Sobolev-type inequalities for a quadratic-plus-quartic potential in three dimensions

(a) A particle in three dimensions has H = −∇² + V with V = r⁴/4 + r² (ħ²/2m = 1). E₀ is its lowest energy with angular momentum ℓ = 1. Bound E₀ from below by integrals over the classically allowed region.
(b) As in (a), with V = r⁴/2 + r².
(c) As in (a), with V = 4r⁴ + r².

Bounds are rounded outwards (lower ones down, upper ones up), and integrals are rounded up. Gaps and percentages come from the rounded numbers as printed.

(a) Writing ψ = rYf(r), with Y a spherical harmonic, makes f a radial function in 5 dimensions, with ∇²f = f″ + 4f′/r and weight r⁴.

On the line, a well −v binds with energy at most κ², where κ^(2p − 1) = Cₚ∫vᵖ, C₁ = 1/2, C₂ = 3/16 and C₃ = 5/36 (Keller's sharp form of Sobolev's inequality). In the variable ln r, H ≥ μ says that the well r²(μ − V) binds with κ ≤ 3/2. V increases, so for μ = V(R) it is enough that Cₚ∫r^(2p − 1)(μ − V)ᵖ dr over (0, R) is at most (3/2)^(2p − 1).

With r = Rs, μ − V = a(1 − s⁴) + b(1 − s²), where a = R⁴/4 and b = R². Let Iₚ = ∫r^(2p − 1)(μ − V)ᵖ over (0, R).

I₁ = R²(a/3 + b/4) = R⁶/12 + R⁴/4. At R = 1.59, with each term rounded up, that is at most 1.347 + 1.598 = 2.945, within the allowed 3, so E₀ ≥ (1/4)·1.59⁴ + 1.59² > 4.12.

I₂ = R⁴(a²/12 + 7ab/60 + b²/24) = R¹²/192 + 7R¹⁰/240 + R⁸/24. At R = 1.77, with each term rounded up, that is at most 4.93 + 8.81 + 4.02 = 17.76, within the allowed 18, so E₀ ≥ (1/4)·1.77⁴ + 1.77² > 5.58.

I₃ = R⁶(8a³/315 + 29a²b/560 + ab²/28 + b³/120) = R¹⁸/2520 + 29R¹⁶/8960 + R¹⁴/112 + R¹²/120. At R = 1.73, with each term rounded up, that is at most 7.65 + 20.84 + 19.21 + 5.99 = 53.69, within the allowed 2187/40, so E₀ ≥ (1/4)·1.73⁴ + 1.73² > 5.23.

Upper bound. The mean energy of any trial state is at least E₀. The state f = e^(−ar²/2) has ⟨rⁿ⁺²⟩/⟨rⁿ⟩ = (n + 5)/(2a), and kinetic energy 5a/2. So ⟨H⟩ = 5a/2 + 35/(16a²) + 5/(2a), which has a minimum near a = 1.48, and a = 3/2 gives E₀ ≤ 15/4 + 35/36 + 5/3 = 115/18 < 6.39.

So 5.58 ≤ E₀ ≤ 6.39, a gap of 13% of the height above the bottom of the well. Numerically (uncertified) E₀ ≈ 6.372. On the same scale the lower bounds 4.12, 5.58 and 5.23 miss it by 35%, 12% and 18%, and the upper by 0.28%.

(b) With r = Rs, μ − V = a(1 − s⁴) + b(1 − s²), where a = R⁴/2 and b = R².

I₁ = R²(a/3 + b/4) = R⁶/6 + R⁴/4. At R = 1.45, with each term rounded up, that is at most 1.55 + 1.106 = 2.656, within the allowed 3, so E₀ ≥ (1/2)·1.45⁴ + 1.45² > 4.312.

I₂ = R⁴(a²/12 + 7ab/60 + b²/24) = R¹²/48 + 7R¹⁰/120 + R⁸/24. At R = 1.63, with each term rounded up, that is at most 7.33 + 7.73 + 2.08 = 17.14, within the allowed 18, so E₀ ≥ (1/2)·1.63⁴ + 1.63² > 6.186.

I₃ = R⁶(8a³/315 + 29a²b/560 + ab²/28 + b³/120) = R¹⁸/315 + 29R¹⁶/2240 + R¹⁴/56 + R¹²/120. At R = 1.6, with each term rounded up, that is at most 15 + 23.89 + 12.87 + 2.35 = 54.11, within the allowed 2187/40, so E₀ ≥ (1/2)·1.6⁴ + 1.6² = 3648/625 > 5.836.

Upper bound. The state f = e^(−ar²/2) has ⟨rⁿ⁺²⟩/⟨rⁿ⟩ = (n + 5)/(2a), and kinetic energy 5a/2. So ⟨H⟩ = 5a/2 + 35/(8a²) + 5/(2a), which has a minimum near a = 1.74, and a = 5/3 gives E₀ ≤ 25/6 + 63/40 + 3/2 = 869/120 < 7.242.

So 6.186 ≤ E₀ ≤ 7.242, a gap of 15% of the height above the bottom of the well. Numerically (uncertified) E₀ ≈ 7.2037. On the same scale the lower bounds 4.312, 6.186 and 5.836 miss it by 40%, 14% and 19%, and the upper by 0.53%.

(c) With r = Rs, μ − V = a(1 − s⁴) + b(1 − s²), where a = 4R⁴ and b = R².

I₁ = R²(a/3 + b/4) = 4R⁶/3 + R⁴/4. At R = 1.1, with each term rounded up, that is at most 2.363 + 0.367 = 2.73, within the allowed 3, so E₀ ≥ 4·1.1⁴ + 1.1² = 8833/1250 > 7.06.

I₂ = R⁴(a²/12 + 7ab/60 + b²/24) = 4R¹²/3 + 7R¹⁰/15 + R⁸/24. At R = 1.215, with each term rounded up, that is at most 13.8 + 3.28 + 0.2 = 17.28, within the allowed 18, so E₀ ≥ 4·1.215⁴ + 1.215² > 10.19.

I₃ = R⁶(8a³/315 + 29a²b/560 + ab²/28 + b³/120) = 512R¹⁸/315 + 29R¹⁶/35 + R¹⁴/7 + R¹²/120. At R = 1.19, with each term rounded up, that is at most 37.23 + 13.4 + 1.64 + 0.07 = 52.34, within the allowed 2187/40, so E₀ ≥ 4·1.19⁴ + 1.19² > 9.43.

Upper bound. The state f = e^(−ar²/2) has ⟨rⁿ⁺²⟩/⟨rⁿ⟩ = (n + 5)/(2a), and kinetic energy 5a/2. So ⟨H⟩ = 5a/2 + 35/a² + 5/(2a), which has a minimum near a = 3.15, and a = 3 gives E₀ ≤ 15/2 + 35/9 + 5/6 = 110/9 < 12.23.

A more flexible state does better. Take f = (1 + r²)φ with φ = e^(−2r²), so that f′/φ = −4r³ − 2r. Averaging over the normalized φ², ⟨rⁿ⁺²⟩/⟨rⁿ⟩ = (n + 5)/8, so ⟨r²⟩ = 5/8, ⟨r⁴⟩ = 35/64, ⟨r⁶⟩ = 315/512 and ⟨r⁸⟩ = 3465/4096. Then
  norm = ⟨r⁴ + 2r² + 1⟩ = 35/64 + 5/4 + 1 = 179/64
  kinetic = ⟨16r⁶ + 16r⁴ + 4r²⟩ = 315/32 + 35/4 + 5/2 = 675/32
  potential = ⟨4r⁸ + 9r⁶ + 6r⁴ + r²⟩ = 3465/1024 + 2835/512 + 105/32 + 5/8 = 13135/1024
and E₀ ≤ (675/32 + 13135/1024)/(179/64) = 34735/2864 < 12.13.

So 10.19 ≤ E₀ ≤ 12.13, a gap of 16% of the height above the bottom of the well. Numerically (uncertified) E₀ ≈ 12.108. On the same scale the lower bounds 7.06, 10.19 and 9.43 miss it by 42%, 16% and 22%, and the upper bounds 12.23 and 12.13 by 1.0% and 0.18%.